Spectral gap of a quantum tree with ten vertices and nine wires

The wires are AB, EH of length 1; CE, EG of length 2; AC, AI of length 3; CD, DF, DJ of length 4. The Hamiltonian is −d²/dx², with ψ continuous and outgoing slopes that add up to zero at each vertex, so λ₁ = 0. Bound the gap λ₂. How far does it rise when two vertices are merged?

Bounds are rounded outwards (lower ones down, upper ones up). Percentages and ratios come from the printed bounds.

Cutting any wire disconnects the graph, so rearrangement compares it only with an interval of the same length 24 (Nicaise): λ₂ ≥ π²/576 ≥ 0.0171.

From above, take ψ linear on each wire, with A = −7, B = −7, C = −3, D = 6, E = −4, F = 8, G = −4, H = −4, I = −8, J = 8.

wire | ℓ | ∫ψ′² | ∫ψ | ∫ψ²
AB | 1 | 0 | −7 | 49
AC | 3 | 16/3 | −15 | 79
AI | 3 | 1/3 | −45/2 | 169
CD | 4 | 81/4 | 6 | 36
CE | 2 | 1/2 | −7 | 74/3
DF | 4 | 1 | 28 | 592/3
DJ | 4 | 1 | 28 | 592/3
EG | 2 | 0 | −8 | 32
EH | 1 | 0 | −4 | 16
all | 24 | 341/12 | −3/2 | 2401/3

With its mean removed, λ₂ ≤ (341/12)/(2401/3 − (−3/2)²/24) = 2728/76823 ≤ 0.03552.

On all such functions, ∫ψ′² − 0.033∫ψ² has the diagonal (1.590, 0.989, 0.9843, 0.618, 1.945, 0.206, 0.478, 0.989, 0.3003, 0.206) and the off-diagonals −1.0055 for ℓ = 1, −0.511 for ℓ = 2, −0.3498 for ℓ = 3 and −0.272 for ℓ = 4. Of its pivots 1.59, 0.353, 0.769, 0.522, 1.54, 0.058, 0.292, −0.189, 0.305, 0.028, one is negative, so these functions' gap exceeds 0.033. The rest of a general ψ vanishes at the vertices, adds its energy without a cross term, and costs at least π²/16. By Cauchy–Schwarz, 1/λ₂ ≤ 1/0.033 + 16/π², so λ₂ ≥ 0.03132. Dividing the wires into equal elements, the same two arguments give:

length | nodes | lower | upper | width/upper | time
1 | 25 | 0.03421 | 0.03434 | 0.38% | 2 ms
1/2 | 49 | 0.034234 | 0.034265 | 0.090% | 4 ms
1/4 | 97 | 0.0342384 | 0.0342459 | 0.022% | 8 ms
1/8 | 193 | 0.0342394 | 0.0342413 | 0.0055% | 20 ms

On a wire of length ℓ, a solution of energy k² is fixed by its end values, which allows an exact count. The number of levels below k² is Σ⌊kℓ/π⌋ plus the number of negative Gaussian pivots of the vertex matrix with diagonal Σ cot kℓ and off-diagonals −1/sin kℓ.

Here every kℓ is below π, so only the pivots count.

k | pivots, A to J | count
0.18503 | 8.57, 1.89, 4.10, 2.75, 8.27, 0.260, 1.53, −1.50, 1.40, 0.00026 | 1
0.18505 | 8.57, 1.89, 4.10, 2.75, 8.27, 0.260, 1.53, −1.50, 1.40, −0.00027 | 2

The count alone gives 0.0342361 ≤ λ₂ ≤ 0.0342436, and its lower bound is 2.0 times the first one. The elements' best lower and upper bounds are sharper, so in all 0.0342394 ≤ λ₂ ≤ 0.0342413.

Merging is one constraint, so the new gap lies between λ₂ and λ₃. The same count gives λ₃ ≤ 0.08394, and is repeated for eight of the 45 pairs, starting where the trial ψ differs most.

merged | trial ψ at its vertices | new λ₂ ≥ | new λ₂ ≤ | change of midpoint
F with I | 8, −8 | 0.065429 | 0.065430 | +91%
D with I | 6, −8 | 0.064504 | 0.064505 | +88%
F with H | 8, −4 | 0.050903 | 0.050904 | +49%
D with G | 6, −4 | 0.049585 | 0.049586 | +45%
E with I | −4, −8 | 0.035875 | 0.035876 | +4.8%
B with E | −7, −4 | 0.035423 | 0.035424 | +3.5%
B with I | −7, −8 | 0.034570 | 0.034571 | +0.96%
E with H | −4, −4 | 0.034245 | 0.034246 | +0.02%

Among these, the largest rise is 91%, for F with I.